38 particles with the Riesz repulsion 1/r⁹ in a periodic 3D cell

38 identical classical particles lie in a periodic cell of volume 38, which is the primitive cell of an fcc lattice. They and their images interact by v(r) = 1/r⁹. Enclose e₀, the least value of the energy per particle e.

Bounds are rounded outwards (lower ones down, upper ones up). Gaps come from the printed bounds.

The edges are 3.774, 3.774, 3.774, and the wave exp(2πik·x) with indices (n₁ n₂ n₃) has k² = q/28.481, where q = 3n₁² + 3n₂² + 3n₃² − 2n₁n₂ − 2n₁n₃ − 2n₂n₃. Take Ewald's split v = s + w with s = ∫ exp(−τr²) τ^(7/2) dτ/Γ(9/2) over τ > π, and let a hat denote the Fourier transform. Then e = b + ½ Σ s(r) + ½ Σ m ŵ(k). The first sum is over a particle's partners and images, averaged over particles, and the second over k ≠ 0, with m = |Σ exp(2πik·x)|²/1444. The constant is b = [ŵ(0) − w(0)]/2 = 0.8246. Both sums are nonnegative, so e₀ ≥ 0.82.

A Bravais lattice fits if its reciprocal basis has integer indices with determinant ±38. The best found are:
basis | q | first three r (partners) | ½ Σ s | ½ Σ m ŵ | e, at most
(2 2 4) (1 2 −2) (1 −3 −1) | 32, 35, 35 | 1.032 (2), 1.074 (2), 1.141 (2) | 1.304 | 0.237 | 2.366
(2 3 0) (2 −1 −2) (3 3 4) | 27, 35, 36 | 1.032 (2), 1.037 (2), 1.119 (2) | 1.446 | 0.254 | 2.525
(2 3 0) (1 −1 −3) (3 −1 1) | 27, 35, 35 | 1.008 (2), 1.074 (2), 1.106 (2) | 1.490 | 0.257 | 2.572
(0 3 2) (1 −2 2) (4 2 2) | 27, 35, 32 | 0.978 (2), 1.032 (2), 1.141 (2) | 1.781 | 0.273 | 2.879
The best of 304 numerical descents is lower by 0.042. A particle's nearest partners average 0.84 at 1.04–1.05, 8.21 at 1.07–1.16, 2.11 at 1.18–1.20 and 0.84 at 1.25–1.26, and its verified energy gives e₀ ≤ 2.324.

Following Delsarte and Yudin, move a function g(x) = Σ g_k cos(2πk·x)/38 from the first sum to the second. Both stay nonnegative if g lies below s summed over images and g_k ≥ −ŵ(k), and the bound rises by [g₀ − g(0)]/2. Linear programs find g, and Taylor bounds on boxes prove the inequality. Gaps are relative to the 1.50 between b and the upper bound. Unused waves have g_k = 0, so their ½ Σ m ŵ is dropped, which is listed for the best trial on the same scale. The relaxed (dual) optimum can give an unused wave an impossible m ≤ −0.002, and the first with k² < 5.5 is named.
q up to | waves | lower bound | gap | dropped | violated | seconds
8 | 26 | 0.88 | 96% | 16% | m(2 2 1) = −0.10 | 0.1
20 | 112 | 1.667 | 44% | 15% | m(3 3 2) = −0.17 | 0.4
32 | 180 | 1.848 | 32% | 13% | m(3 3 0) = −0.038 | 0.95
68 | 608 | 2.099 | 15% | under 0.1% | m(5 5 2) = −0.14 | 3.5
104 | 1138 | 2.112 | 14% | under 0.1% | m(7 6 3) = −0.015 | 29
139 | 1758 | 2.113 | 14% | under 0.1% | m(6 6 0) = −0.12 | 32
So 2.113 ≤ e₀ ≤ 2.324.

Some waves of the best certificate, with m averaged over those related by symmetry (uncertified; 0 means zero within the solvers' tolerance):
indices | number | q | k | ŵ | ŵ + g_k | m, relaxed | m, trial
(1 1 1) | 8 | 3 | 0.325 | 3.09 | 8.88 | 0 | 5×10⁻⁶
(1 1 0) | 6 | 4 | 0.375 | 2.65 | 7.80 | 0 | 0
(2 1 1) | 12 | 8 | 0.530 | 1.49 | 4.54 | 0 | 0.0002
(2 2 1) | 24 | 11 | 0.621 | 0.975 | 2.96 | 0 | 9×10⁻⁵
(2 2 2) | 8 | 12 | 0.649 | 0.850 | 2.53 | 0 | 0.00058
(2 2 0) | 6 | 16 | 0.750 | 0.494 | 1.36 | 0 | 0.0012
(3 2 2) | 24 | 19 | 0.817 | 0.331 | 0.801 | 0 | 0.00036
(3 2 1) | 24 | 20 | 0.838 | 0.290 | 0.673 | 0 | 2×10⁻⁵
(3 3 2) | 24 | 24 | 0.918 | 0.172 | 0.291 | 0 | 0.0020
(3 3 1) | 24 | 27 | 0.974 | 0.117 | 0.14 | 0 | 0.0087
(3 3 3) | 8 | 27 | 0.974 | 0.117 | 0.14 | 0 | 0.012
(4 2 2) | 12 | 32 | 1.060 | 0.0616 | 0.022 | 0 | 0.057
(4 3 2) | 48 | 35 | 1.109 | 0.0422 | 0 | 0.071 | 0.11
(3 3 0) | 6 | 36 | 1.124 | 0.0372 | 0 | 0.080 | 0
(4 3 3) | 24 | 36 | 1.124 | 0.0372 | 0 | 0.20 | 0.093
(4 3 1) | 24 | 40 | 1.185 | 0.0225 | 0 | 0.17 | 0.084
(4 4 3) | 24 | 43 | 1.229 | 0.0155 | 0 | 0.020 | 0.030
(4 4 2) | 24 | 44 | 1.243 | 0.0137 | 0 | 0.018 | 0.030
(4 4 4) | 8 | 48 | 1.298 | 0.00836 | 0.011 | 0 | 0.0053
Over all waves, and from unrounded values, the trial's ½ Σ (ŵ + g_k) m is 41% of the gap, with 7% from (3 3 1), and its pairs' s − g is the rest.

The infinite fcc crystal has e = 2.208. That lies within the enclosure, so no frustration is proved.